A lower bound worked in full for HSC⁺, (4e, 4o)

The model geometry is Cs, with these bond lengths in Å: C–S 1.60; S–H 1.42. Angle: H–S–C 69°. H is the Coulomb Hamiltonian of 4 electrons in the 4 natural orbitals of a ¹A′ CASSCF/def2-SVP solution, with 9 inner orbitals (8 a′, 1 a″) kept full.

Orbitals (Cs labels; main atomic weights):
1 (a″): π(C–S); S 3p 69%, C 2p 30%
2 (a′): on C; C 2s 72%, C 2p 28%
3 (a″): π*(C–S); C 2p 69%, S 3p 30%
4 (a′): C 2p

With E_pq = Σ_σ a†_pσ a_qσ, and leaving out the constant energy of the nuclei and inner orbitals, H = Σ h_pq E_pq + ½ Σ (pq|rs)(E_pq E_rs − δ_qr E_ps). The integrals below, rounded to whole millihartrees (mEh), define this finite model, whose lower bounds say nothing about the continuum. Those not related to them by permutation symmetry are zero.
h₁₁ = −1848, h₂₂ = −2150, h₃₃ = −1778, h₄₄ = −1867, h₁₃ = −199, h₂₄ = −25
(11|11) = 431, (22|22) = 640, (33|33) = 481, (44|44) = 627, (11|22) = 339, (11|33) = 409, (11|44) = 359, (22|33) = 475, (22|44) = 592, (33|44) = 474
(12|12) = 22, (13|13) = 116, (14|14) = 9, (23|23) = 73, (24|24) = 119, (34|34) = 23
(11|13) = −22, (11|24) = −2, (12|14) = −1, (12|23) = 39, (12|34) = 1, (13|22) = 137, (13|24) = 11, (13|33) = 66, (13|44) = 122, (14|23) = −1, (14|34) = 12, (22|24) = 26, (23|34) = 1, (24|33) = 11, (24|44) = 27

Enclose its lowest singlet energy E by a trial state and a certificate short enough to check.

Energy bounds are rounded outwards (lower ones down, upper ones up), and floors on eigenvalues and the certificate's constant are rounded down. Gaps come from the printed energies.

The determinant Φ with occupations |2200⟩ has E₀ = 2h₁₁ + 2h₂₂ + (11|11) + (22|22) + 4(11|22) − 2(12|12) = −5613. These orthogonal functions have its spin:
E₄₂²Φ/2, with coupling to Φ (24|24) = 119, lies −2h₂₂ + 2h₄₄ − (22|22) + (44|44) − 4(11|22) + 4(11|44) + 2(12|12) − 2(14|14) = 659 above it
E₃₁²Φ/2, with coupling to Φ (13|13) = 116, lies −2h₁₁ + 2h₃₃ − (11|11) + (33|33) − 4(11|22) + 4(22|33) + 2(12|12) − 2(23|23) = 632 above it
E₃₂²Φ/2, with coupling to Φ (23|23) = 73
E₃₁²E₄₂²Φ/4, with coupling to Φ 0
On Φ and these, H − E₀ has the lower triangle [0; 119, 659; 116, 0, 632; 73, 23, 22, 677; 0, 116, 119, 9, 1281]. The coefficients 1, −0.17, −0.17, −0.09, 0.03 give E ≤ −5613 − 50.1621/1.0668 ≤ −5660.02. Full CI, which is numerically exact, gives E ≤ −5660.409, so the correlation energy E₀ − E is 47.409 mEh.

On 4 electrons, H is a sum over pairs of K = (h + h′)/3 + v, where h and h′ act on the pair's two electrons and v is their repulsion. A singlet has on average 3 singlet and 3 triplet pairs. Each costs at least K's lowest eigenvalue for its spin (the D condition). The normalized pair 11 has 2×(−1848)/3 + 431 = −801.0, and 12 has (−1848 − 2150)/3 + 339 ± 22. Here are K's blocks, as rounded lower triangles, each with a floor on its eigenvalues that was proved by exact elimination.
Singlet 11, 13, 22, 24, 33, 44: [−801.0; −124.9, −683.7; 22.0, 55.2, −793.3; −1.4, 0, 25.0, −628.0; 116.0, −0.5, 73.0, 1.4, −704.3; 9.0, 17.0, 119.0, 26.4, 23.0, −617.7] ≥ −927.2
Singlet 12, 14, 23, 34: [−971.7; −11.3, −870.3; 109.7, 12.0, −761.3; 10.0, 67.7, 3.7, −718.0] ≥ −1020.8
Triplet 12, 14, 23, 34: [−1015.7; −9.3, −888.3; −31.7, −10.0, −907.3; 12.0, 43.7, −1.7, −764.0] ≥ −1026.2
Triplet 13, 24: [−915.7; 2.0, −866.0] ≥ −915.8
So E ≥ −3×1020.8 − 3×1026.2 = −6141.0, a gap of 1014% of the correlation energy.

Holes give the Q condition. The full shell has the Fock elements F₁₁ = −1848 + 431 + 2×339 − 22 + 2×409 − 116 + 2×359 − 9 = 650, F₂₂ = −2150 + 640 + 2×339 − 22 + 2×475 − 73 + 2×592 − 119 = 1088, F₃₃ = −1778 + 481 + 2×409 − 116 + 2×475 − 73 + 2×474 − 23 = 1207, F₄₄ = −1867 + 627 + 2×359 − 9 + 2×592 − 119 + 2×474 − 23 = 1459, F₁₃ = 312 and F₂₄ = 46, and the energy tr(h + F) = −3239. Its 4 holes have −F for h and the same repulsion, and form 3 singlet and 3 triplet pairs.
Singlet 11, 13, 22, 24, 33, 44: [−2.3; −178.2, −94.0; 22.0, 55.2, −85.3; −1.4, 0, 15.1, −138.0; 116.0, −53.7, 73.0, 1.4, −323.7; 9.0, 17.0, 119.0, 16.5, 23.0, −345.7] ≥ −393.7
Singlet 12, 14, 23, 34: [−218.3; −18.3, −335.0; 72.0, 12.0, −217.0; 10.0, 30.0, −3.3, −391.7] ≥ −407.4
Triplet 12, 14, 23, 34: [−262.3; −16.3, −353.0; 6.0, −10.0, −363.0; 12.0, 6.0, 5.3, −437.7] ≥ −439.6
Triplet 13, 24: [−326.0; 2.0, −376.0] ≥ −376.1
So E ≥ −3239 − 3×407.4 − 3×439.6 = −5780.0, a gap of 252%.

Subtracting squares first does better. Let γ_pq = ⟨E_pq⟩ and Γ_pq,rs = Σ_στ ⟨a†_pσ a†_qτ a_sτ a_rσ⟩ = Γ_qp,sr = Γ_rs,pq in a real state, so that ⟨H⟩ = Σ h_pq γ_pq + ½ Σ (pr|qs) Γ_pq,rs. ‖B‖² is ⟨B†B⟩ summed over any spin components, P†_pq = a†_p↑a†_q↓ + a†_q↑a†_p↓ (one term if p = q), and σ_pq = a†_p σ a_q with Pauli's matrices.
s₁ = ‖P†₁₁ − 0.82P†₁₃ + 0.18P†₃₃‖² = 2.3772 − 1.6724γ₁₁ − 0.7048γ₃₃ + 1.9352γ₁₃ + 0.5Γ₁₁,₁₁ + 0.6724Γ₁₃,₁₃ + 0.6724Γ₁₃,₃₁ + 0.0162Γ₃₃,₃₃ − 1.64Γ₁₁,₁₃ + 0.18Γ₁₁,₃₃ − 0.2952Γ₁₃,₃₃
s₂ = ‖P†₂₂ + 0.2P†₄₄ + 0.16P†₁₃ + 0.12P†₃₃‖² = 1.1056 − 0.0256γ₁₁ − γ₂₂ − 0.04γ₃₃ − 0.04γ₄₄ − 0.0384γ₁₃ + 0.0256Γ₁₃,₁₃ + 0.0256Γ₁₃,₃₁ + 0.5Γ₂₂,₂₂ + 0.0072Γ₃₃,₃₃ + 0.02Γ₄₄,₄₄ + 0.32Γ₁₃,₂₂ + 0.0384Γ₁₃,₃₃ + 0.064Γ₁₃,₄₄ + 0.12Γ₂₂,₃₃ + 0.2Γ₂₂,₄₄ + 0.024Γ₃₃,₄₄
s₃ = ‖σ₂₂ − 0.97σ₁₃ + 0.17σ₃₁‖² = 0.0867γ₁₁ + 3γ₂₂ + 2.8227γ₃₃ − 1.9396Γ₁₃,₁₃ − 0.9698Γ₁₃,₃₁ − 3Γ₂₂,₂₂ + 0.9894Γ₁₁,₃₃ + 3.2Γ₁₂,₂₃ + 1.6Γ₁₂,₃₂
s₄ = ‖P†₂₂ + 0.5P†₂₄ + 0.22P†₁₁ + 0.22P†₄₄‖² = 1.5968 − 0.0484γ₁₁ − 1.25γ₂₂ − 0.2984γ₄₄ − 1.22γ₂₄ + 0.0242Γ₁₁,₁₁ + 0.5Γ₂₂,₂₂ + 0.25Γ₂₄,₂₄ + 0.25Γ₂₄,₄₂ + 0.0242Γ₄₄,₄₄ + 0.22Γ₁₁,₂₂ + 0.22Γ₁₁,₂₄ + 0.0484Γ₁₁,₄₄ + Γ₂₂,₂₄ + 0.22Γ₂₂,₄₄ + 0.22Γ₂₄,₄₄
s₅ = ‖σ₃₃ − 0.21σ₂₂‖² = 0.1323γ₂₂ + 3γ₃₃ − 0.1323Γ₂₂,₂₂ + 0.42Γ₂₃,₂₃ + 0.84Γ₂₃,₃₂ − 3Γ₃₃,₃₃
s₆ = ‖E₂₄ + 0.31E₁₃ + 0.23E₄₂ + 0.15E₃₁‖² = 0.0225γ₁₁ + 0.0529γ₂₂ + 0.0961γ₃₃ + γ₄₄ + 0.1186Γ₁₃,₃₁ + 1.0529Γ₂₄,₄₂ + 0.093Γ₁₁,₃₃ + 0.4426Γ₁₂,₃₄ + 0.689Γ₁₄,₃₂ + 0.46Γ₂₂,₄₄
s₇ = ‖P†₂₄ − 0.82P†₁₁ − 0.31P†₂₂ − 0.05P†₄₄‖² = 2.771 − 0.6724γ₁₁ − 1.0961γ₂₂ − 1.0025γ₄₄ + 0.72γ₂₄ + 0.3362Γ₁₁,₁₁ + 0.04805Γ₂₂,₂₂ + Γ₂₄,₂₄ + Γ₂₄,₄₂ + 0.00125Γ₄₄,₄₄ + 0.2542Γ₁₁,₂₂ − 1.64Γ₁₁,₂₄ + 0.041Γ₁₁,₄₄ − 0.62Γ₂₂,₂₄ + 0.0155Γ₂₂,₄₄ − 0.1Γ₂₄,₄₄

In ⟨H⟩ − 162.5s₁ − 262.8s₂ − 24.5s₃ − 53s₄ − 46.7s₅ − 45s₆ − 6s₇, these coefficients change:
constant: −2.3772×162.5 − 1.1056×262.8 − 1.5968×53 − 2.771×6 ≥ −778.11
γ₁₁: −1848 + 1.6724×162.5 + 0.0256×262.8 − 0.0867×24.5 + 0.0484×53 − 0.0225×45 + 0.6724×6 ≈ −1566.04
γ₂₂: −2150 + 262.8 − 3×24.5 + 1.25×53 − 0.1323×46.7 − 0.0529×45 + 1.0961×6 ≈ −1896.43
γ₃₃: −1778 + 0.7048×162.5 + 0.04×262.8 − 2.8227×24.5 − 3×46.7 − 0.0961×45 ≈ −1866.54
γ₄₄: −1867 + 0.04×262.8 + 0.2984×53 − 45 + 1.0025×6 ≈ −1879.66
γ₁₃: −398 − 1.9352×162.5 + 0.0384×262.8 ≈ −702.38
γ₂₄: −50 + 1.22×53 − 0.72×6 = 10.34
Γ₁₁,₁₁: 215.5 − 0.5×162.5 − 0.0242×53 − 0.3362×6 ≈ 130.95
Γ₁₃,₁₃: 409 − 0.6724×162.5 − 0.0256×262.8 + 1.9396×24.5 ≈ 340.53
Γ₁₃,₃₁: 116 − 0.6724×162.5 − 0.0256×262.8 + 0.9698×24.5 − 0.1186×45 ≈ 18.43
Γ₂₂,₂₂: 320 − 0.5×262.8 + 3×24.5 − 0.5×53 + 0.1323×46.7 − 0.04805×6 ≈ 241.49
Γ₂₃,₂₃: 475 − 0.42×46.7 ≈ 455.39
Γ₂₃,₃₂: 73 − 0.84×46.7 ≈ 33.77
Γ₂₄,₂₄: 592 − 0.25×53 − 6 = 572.75
Γ₂₄,₄₂: 119 − 0.25×53 − 1.0529×45 − 6 ≈ 52.37
Γ₃₃,₃₃: 240.5 − 0.0162×162.5 − 0.0072×262.8 + 3×46.7 ≈ 376.08
Γ₄₄,₄₄: 313.5 − 0.02×262.8 − 0.0242×53 − 0.00125×6 ≈ 306.95
Γ₁₁,₁₃: −44 + 1.64×162.5 = 222.5
Γ₁₁,₂₂: 22 − 0.22×53 − 0.2542×6 ≈ 8.81
Γ₁₁,₂₄: −2 − 0.22×53 + 1.64×6 = −3.82
Γ₁₁,₃₃: 116 − 0.18×162.5 − 0.9894×24.5 − 0.093×45 ≈ 58.32
Γ₁₁,₄₄: 9 − 0.0484×53 − 0.041×6 ≈ 6.19
Γ₁₂,₂₃: 78 − 3.2×24.5 = −0.4
Γ₁₂,₃₂: 274 − 1.6×24.5 = 234.8
Γ₁₂,₃₄: 22 − 0.4426×45 ≈ 2.08
Γ₁₃,₂₂: 78 − 0.32×262.8 ≈ −6.1
Γ₁₃,₃₃: 132 + 0.2952×162.5 − 0.0384×262.8 ≈ 169.88
Γ₁₃,₄₄: 24 − 0.064×262.8 ≈ 7.18
Γ₁₄,₃₂: 22 − 0.689×45 ≈ −9.01
Γ₂₂,₂₄: 52 − 53 + 0.62×6 = 2.72
Γ₂₂,₃₃: 73 − 0.12×262.8 ≈ 41.46
Γ₂₂,₄₄: 119 − 0.2×262.8 − 0.22×53 − 0.46×45 − 0.0155×6 ≈ 33.99
Γ₂₄,₄₄: 54 − 0.22×53 + 0.1×6 = 42.94
Γ₃₃,₄₄: 23 − 0.024×262.8 ≈ 16.69
Sharing each, unrounded, among its equal moments gives new integrals, and a new K.
Singlet 11, 13, 22, 24, 33, 44: [−782.13; −8.22, −785.24; 8.81, −4.31, −781.31; −2.70, 0, 4.36, −633.58; 58.32, −45.43, 41.46, 1.41, −492.21; 6.19, 5.08, 33.99, 32.80, 16.69, −639.20] ≥ −793.70
Singlet 12, 14, 23, 34: [−793.16; −1.28, −780.57; 0.14, −3.50, −765.17; 0.04, 16.94, 13.72, −751.73] ≥ −793.70
Triplet 12, 14, 23, 34: [−837.16; 0.72, −798.57; −0.54, 5.50, −832.71; 2.04, −7.06, −11.72, −797.73] ≥ −837.30
Triplet 13, 24: [−822.10; 2.00, −738.32] ≥ −822.15
So E ≥ −778.11 − 3×793.70 − 3×837.30 = −5671.11, a gap of 23%, and with the short trial state −5671.11 ≤ E ≤ −5660.02.

What each square buys, with the weights optimized afresh each time:
square | E ≥ with those up to it | E ≥ with all but it
s₁ | −5883 | −5865
s₂ | −5809.8 | −5804.0
s₃ | −5718.8 | −5766.3
s₄ | −5707.8 | −5704.4
s₅ | −5687.7 | −5699.5
s₆ | −5674.4 | −5683.6
s₇ | −5671.0 | −5674.4

A semidefinite program over all squares of aa, a†a† and a†a (DQG) certifies −5661.922 (a gap of 3.2%, in 0.02 s). Adding T1 and T2′, the sums of two squares of cubic operators whose three-electron terms cancel, gives −5660.410 (exact but for rounding).